Bazley's bounds for a two-electron quantum dot

Two electrons in ℝ² have H = ½(p₁² + p₂² + r₁² + r₂²) + V in oscillator units, with V = 10/r at distance r. In effective atomic units that is ω = 1/100. E is the lowest level with relative angular momentum 5 (a triplet) and an unexcited centre of mass.

Bounds are rounded outwards (lower ones down, upper ones up). Gaps come from the printed numbers.

Write the state as f(r) times the free r⁵ exp(−r²/4). On f, H = 7 + K + V, and means ⟨…⟩ have the weight r¹¹ exp(−r²/2). Here Krᵏ = k rᵏ − k(k + 10) rᵏ⁻², so Kr² = −24 + 2r² and Kr⁴ = −56r² + 4r⁴. ⟨Krᵏ⟩ = 0 and ⟨r⟩ = μ = (693/256)√(π/2) ≈ 3.392761 give ⟨r⁻¹⟩ = (1/11)μ, ⟨r²⟩ = 12, ⟨r³⟩ = 13μ, ⟨r⁴⟩ = 168, ⟨r⁵⟩ = 195μ, ⟨r⁶⟩ = 2688, ⟨r⁷⟩ = 3315μ, ⟨r⁸⟩ = 48384 and ⟨r⁹⟩ = 62985μ.

K has eigenfunctions f₀ = 1, f₁ = 1 − (1/12)r² and f₂ = 1 − (1/6)r² + (1/168)r⁴, at 0, 2 and 4, and ⟨f₁²⟩ = ⟨1 − (1/6)r² + (1/144)r⁴⟩ = 1 − 2 + 7/6 = 1/6 and ⟨f₂²⟩ = ⟨1 − (1/3)r² + (5/126)r⁴ − (1/504)r⁶ + (1/28224)r⁸⟩ = 1 − 4 + 20/3 − 16/3 + 12/7 = 1/21. If P projects on the first n, Schwarz's inequality gives Bazley's V ≥ P(PV⁻¹P)⁻¹P. K plus this smaller operator is an n × n matrix with all other levels untouched, so its levels are lower bounds. V⁻¹ = r/10 needs
⟨f₀|r|f₀⟩ = ⟨r⟩ = μ
⟨f₀|r|f₁⟩ = ⟨r − (1/12)r³⟩ = μ − (13/12)μ = −(1/12)μ
⟨f₁|r|f₁⟩ = ⟨r − (1/6)r³ + (1/144)r⁵⟩ = μ − (13/6)μ + (65/48)μ = (3/16)μ
⟨f₀|r|f₂⟩ = ⟨r − (1/6)r³ + (1/168)r⁵⟩ = μ − (13/6)μ + (65/56)μ = −(1/168)μ
⟨f₁|r|f₂⟩ = ⟨r − (1/4)r³ + (5/252)r⁵ − (1/2016)r⁷⟩ = μ − (13/4)μ + (325/84)μ − (1105/672)μ = −(17/672)μ
⟨f₂|r|f₂⟩ = ⟨r − (1/3)r³ + (5/126)r⁵ − (1/504)r⁷ + (1/28224)r⁹⟩ = μ − (13/3)μ + (325/42)μ − (1105/168)μ + (20995/9408)μ = (185/3136)μ.
Normalized, V⁻¹ ≈ [[0.3393, −0.06925, −0.009255], [−0.06925, 0.3817, −0.09634], [−0.009255, −0.09634, 0.4203]], which is inverted before rounding.
n = 1 gives the level 10/(μ) ≈ 2.947, but f₁ stays at 2, so only E − 7 ≥ 2.
For n = 2, inverting and adding K gives [[3.0608, 0.5554], [0.5554, 4.7207]], with lowest eigenvalue 3.89075 − √(0.82995² + 0.5554²) ≈ 2.892 < 4, so E − 7 ≥ 2.892.
For n = 3, inverting and adding K gives [[3.078, 0.611, 0.208], [0.611, 4.902, 0.679], [0.208, 0.679, 6.539]], with lowest eigenvalue 2.892 < 6, so E − 7 ≥ 2.892.

From above, ⟨1/r − (1/12)r⟩ = (1/11)μ − (1/12)μ = (1/132)μ and ⟨1/r − (1/6)r + (1/144)r³⟩ = (1/11)μ − (1/6)μ + (13/144)μ = (23/1584)μ give the Ritz matrix [[3.084, 0.630], [0.630, 4.956]], with lowest eigenvalue 4.02 − √(0.936² + 0.630²) ≈ 2.892. Here are the bounds on E − 7, with gaps relative to V's shift of this level, about 2.89.
n | lower | upper | gap
1 | 2.000 | 3.085 | 38%
2 | 2.89214 | 2.89225 | 0.0038%
4 | 2.892166 | 2.892205 | 0.0013%
8 | 2.8921871 | 2.8921897 | 9.0×10⁻⁵%
16 | 2.892188917 | 2.892189015 | 3.4×10⁻⁶%
32 | 2.8921889964 | 2.8921889994 | 1.0×10⁻⁷%
Even functions miss the cusp f′(0)/f(0) = 10/11. Inner projections and Rayleigh–Ritz on 4 powers of r, odd ones included (9 ms), give 2.8921889973 ≤ E − 7 ≤ 2.8921890000. Altogether 9.8921889973 ≤ E ≤ 9.8921889994.